How a Zeeman field on As polarizes the rest of HCAs

HCAs is linear, in the order H–C–As along z. It has C–H = 1.09 Å and C–As = 1.65 Å. Ĥ is the Coulomb Hamiltonian of 10 electrons (30 more are frozen) in 9 orbitals: 8σ² 9σ² 10σ² 4π⁴ of Hartree–Fock (RHF) in cc-pVDZ, and the 4 virtual combinations closest to the STO-3G space. Its rounded integrals define a finite-basis problem, not the continuum one. Energies are in Eh, with totals counted from E(RHF) = −2272.545 Eh. The Fock levels are 8σ −0.940 (51% on C), 9σ −0.718 (45% on C), 10σ −0.476 (75% on As), 4π −0.358 (51% on As), 5π 0.173 (51% on C), 11σ 0.423 and 12σ 0.725 (45% on C). Percentages are uncertified weights of orbitals on atoms and, below, of vectors in excitations i → a of the RHF determinant (only the largest are listed).

ψ is the lowest of 1436 ¹A₁ states (in C₂v), with energy E₀. Let O_b be the valence spin S_z on atom b, in Löwdin-orthogonalized projections of the valence STO-3G functions. Adding −εO_a to Ĥ, where a is As, changes ⟨O_b⟩ by εR_b to first order. Bound R_b, first when b is H. Bounds are rounded outwards. Widths are taken from the printed bounds; other table entries, intermediate steps and diagnostics use unrounded values.

As an exception, the self-response's ratio to the uncoupled one comes from the printed numbers. Its range is rounded outwards.

R_b = 2⟨f|K⁻¹|g⟩, where K = Ĥ − E₀, and f and g are O_aψ and O_bψ, both triplets. An untimed diagonalization, then verified, supplies ψ and the gap in K ⪰ Δ for each symmetry in which f has a part:
symmetry | states | lowest state | Δ | f consists of | ‖f‖ | ‖g‖ | ⟨f, g⟩
³A₁ | 1880 | 92% 4π → 5π | 0.161 | 66% 4π → 5π and 9.5% 8σ → 11σ | 0.7109 | 0.381 | 0.0101

For any x and y, with residuals r = f − Kx and s = g − Ky, J = ⟨f, y⟩ + ⟨x, s⟩ is off by ⟨r|K⁻¹|s⟩. As ‖2K⁻¹ − 1/Δ‖ ≤ 1/Δ, R_b lies in 2J + (⟨r, s⟩ ± ‖r‖‖s‖)/Δ (Barnsley–Robinson). With x = y = 0 this is (0.01014 ± 0.7109×0.3810)/0.161 ≈ [−1.62, 1.75]. Taking x = f/ω, with f's mean excitation energy ω = 0.304, and y likewise, gives 0.0979 + (−0.008102 ± 0.6998×0.1039)/0.161 ≈ [−0.41, 0.50]. Later rows make J stationary in larger spaces: the span of O_cψ over all atoms c, or excitations of the determinant. Widths are relative to the uncertified R_b = 0.166.
x and y | dimension | ms | 2J | centre shift | ± | R_b | relative width | R_a
x = y = 0 | 0 | 9 | 0 | 0.063 | 1.682 | [−1.62, 1.75] | 2030% | [0.00, 6.28]
x ∝ f, y ∝ g | 1 | 17 | 0.098 | −0.05 | 0.452 | [−0.41, 0.50] | 548% | [3.32, 9.42]
span of all O_cψ | 2 | 15 | 0.098 | 0.017 | 0.444 | [−0.33, 0.56] | 536% | [3.32, 9.39]
singles | 8 | 39 | 0.087 | 0.269 | 1.833 | [−1.48, 2.19] | 2210% | [3.22, 15.93]
up to doubles | 73 | 57 | 0.078 | 0.278 | 1.801 | [−1.45, 2.16] | 2170% | [3.29, 15.97]
up to triples | 373 | 32 | 0.16 | 0.053 | 0.285 | [−0.08, 0.50] | 349% | [5.07, 7.17]
up to quadruples | 972 | 61 | 0.159 | 0.056 | 0.228 | [−0.02, 0.45] | 283% | [5.10, 6.76]
up to quintuples | 1568 | 130 | 0.1655 | 0.0013 | 0.0067 | [0.160, 0.174] | 8.4% | [5.208, 5.248]

The 2 vectors made from the correlated ψ give an interval 4.1 times narrower than the 73 excitations of the determinant.

For all atoms, beside the uncertified sum over uncoupled RHF orbitals:
b | bonds from As | ⟨f, g⟩ | uncoupled | x ∝ f, y ∝ g | span of all O_cψ | up to quintuples | first of all the trial spaces to fix the sign
As | 0 | 0.5054 | 1.137 | [3.32, 9.42] | [3.32, 9.39] | [5.208, 5.248] | x ∝ f, y ∝ g
C | 1 | −0.5155 | −1.128 | [−8.63, −2.86] | [−9.56, −3.39] | [−5.417, −5.373] | x ∝ f, y ∝ g
H | 2 | 0.0101 | −0.010 | [−0.41, 0.50] | [−0.33, 0.56] | [0.160, 0.174] | up to quintuples

The signs provably alternate with the number of bonds. The uncoupled estimate has the wrong sign at H. By the best bounds on R_a, the self-response is 4.58 to 4.62 times the uncoupled one.